Proving the ground-state spin of a ligand-bridged pair of ions of spin 1 and 3/2, with an extra electron as the crystal field varies

The cluster has six orbitals and eight electrons, with model parameters in eV:
- ion A: orbitals d₁ and d₂ at ε = −5; U = 6, J = 1
- ligand L: orbital p at ε = 0; no interaction
- ion B: orbitals d₁, d₂ and d₃ at ε = −9; U = 6, J = 1
Each atom has Σ εᵢnᵢ + U Σ nᵢ↑nᵢ↓, plus Kanamori's (U − 5J/2)nᵢnⱼ − 2J Sᵢ·Sⱼ + J(c†ᵢ↑c†ᵢ↓cⱼ↓cⱼ↑ + h.c.) for each pair of its orbitals. The hopping −t Σσ (c†ᵢσ cⱼσ + h.c.) has t = 1.2 for A(d₁)–L(p) and B(d₁)–L(p).

Let H(λ) be this Hamiltonian with λ eV added to the levels of A(d₁) and B(d₁). E(S) is the finite model's lowest energy with eight electrons and total spin S. Which spin is lowest at each point of 0 ≤ λ ≤ 4?

Lower bounds are rounded down, intervals where the spin is proved are rounded inwards, and those that contain a crossing outwards. Percentages come from the printed intervals.

Values on a grid prove nothing in between, but each E is a minimum of functions linear in λ, and so is concave. It therefore lies above the chord through any two lower bounds, between their points, and below the straight line ⟨H(λ)⟩ of any one trial state, whose slope is that state's occupation of the raised orbitals. The lower bounds below come from verified Cholesky factorizations (the numbers of multiplets are 105 for S = 0, 105 for S = 1 and 15 for S = 2; 0.3 s in all), and the lines from the lowest state at each point, rounded upwards.

λ | E(0) ≥ | line above E(0) | E(1) ≥ | line above E(1) | E(2) ≥ | line above E(2)
0 | −20.4901 | −20.49 + 2.0854λ | −20.4950 | −20.4949 + 2.0889λ | −20.5216 | −20.5215 + 3.0864λ
0.1 | −20.2817 | −20.4899 + 2.0825λ | −20.2863 | −20.4947 + 2.0856λ | −20.2293 | −20.4355 + 2.0628λ
0.5 | −19.4509 | −20.4868 + 2.0722λ | −19.4544 | −20.4914 + 2.0742λ | −19.4056 | −20.4335 + 2.0562λ
1 | −18.4175 | −20.4791 + 2.0618λ | −18.4202 | −20.4832 + 2.0631λ | −18.3793 | −20.4284 + 2.0493λ
1.5 | −17.3887 | −20.4689 + 2.0535λ | −17.3909 | −20.4724 + 2.0545λ | −17.3562 | −20.4213 + 2.0435λ
2 | −16.3637 | −20.4572 + 2.0468λ | −16.3655 | −20.4603 + 2.0475λ | −16.3357 | −20.4129 + 2.0387λ
2.2 | −15.9546 | −20.4523 + 2.0445λ | −15.9563 | −20.4552 + 2.0451λ | −15.9281 | −20.4094 + 2.037λ
2.3 | −15.7502 | −20.4498 + 2.0434λ | −15.7518 | −20.4527 + 2.0439λ | −15.7245 | −20.4075 + 2.0362λ
2.5 | −15.3770 | −16.0517 + 0.27λ | −15.4334 | −18.3811 + 1.1792λ | −15.3174 | −20.4038 + 2.0347λ
4 | −15.0669 | −15.7022 + 0.1589λ | −13.7231 | −18.161 + 1.1096λ | −12.2727 | −20.3751 + 2.0257λ

The lines above E(1) from λ = 1.5 and 2 meet at λ ≈ 1.72857, at a height of −16.9211. The nearest rival chord, under E(0), is at −16.9201 there and clears both ends too, so S = 1 on that whole interval. Between λ = 0 and 0.1, the chord under E(1) minus the line −20.5215 + 3.0864λ above E(2) goes from 0.0265 to −0.07344, which gives S = 2 from 0 up to 0.026. Between λ = 2.5 and 2.3, the chord under E(0) minus the line −18.3811 + 1.1792λ above E(1) goes from 0.0561 to −0.08126, which gives S = 1 from 2.5 down to 2.419. Between λ = 4 and 2.5, the chord under E(1) minus the line −15.7022 + 0.1589λ above E(0) goes from 1.3435 to −0.12845, which gives S = 0 from 4 down to 2.631. The points were chosen one at a time, each near the middle of a long stretch that was still open. Using every interval's chords and the lines from its two ends, they decide this much:

point added | proved | share of the range left open
0 and 4 | S = 2 on (0, 0.01); S = 0 on (3.13, 4) | 78%
2 | S = 2 on (0, 0.02); S = 1 on (1.9, 2); S = 0 on (2.85, 4) | 68%
1 | S = 2 on (0, 0.02); S = 1 on (0.73, 1.27) and (1.75, 2); S = 0 on (2.85, 4) | 51%
2.5 | S = 2 on (0, 0.02); S = 1 on (0.73, 1.27), (1.75, 2.02) and (2.43, 2.55); S = 0 on (2.57, 4) | 41%
0.5 | S = 2 on (0, 0.02); S = 1 on (0.19, 1.27), (1.75, 2.02) and (2.43, 2.55); S = 0 on (2.57, 4) | 27%
1.5 | S = 2 on (0, 0.02); S = 1 on (0.19, 2.02) and (2.43, 2.55); S = 0 on (2.57, 4) | 15%
2.2 | S = 2 on (0, 0.02); S = 1 on (0.19, 2.21) and (2.43, 2.55); S = 0 on (2.57, 4) | 10%
2.3 | S = 2 on (0, 0.02); S = 1 on (0.19, 2.3) and (2.42, 2.55); S = 0 on (2.57, 4) | 7.8%
0.1 | S = 2 on (0, 0.026); S = 1 on (0.033, 2.308) and (2.419, 2.557); S = 0 on (2.566, 4) | 3.2%

The quintet and the triplet cross somewhere in 0.026 ≤ λ ≤ 0.033. At λ = 0 their lines' slopes are 3.0864 and 2.0889, so raising λ favours the triplet. The triplet and the singlet cross somewhere in 2.557 ≤ λ ≤ 2.566. At λ = 2.5 their lines' slopes are 1.1792 and 0.27, so raising λ favours the singlet.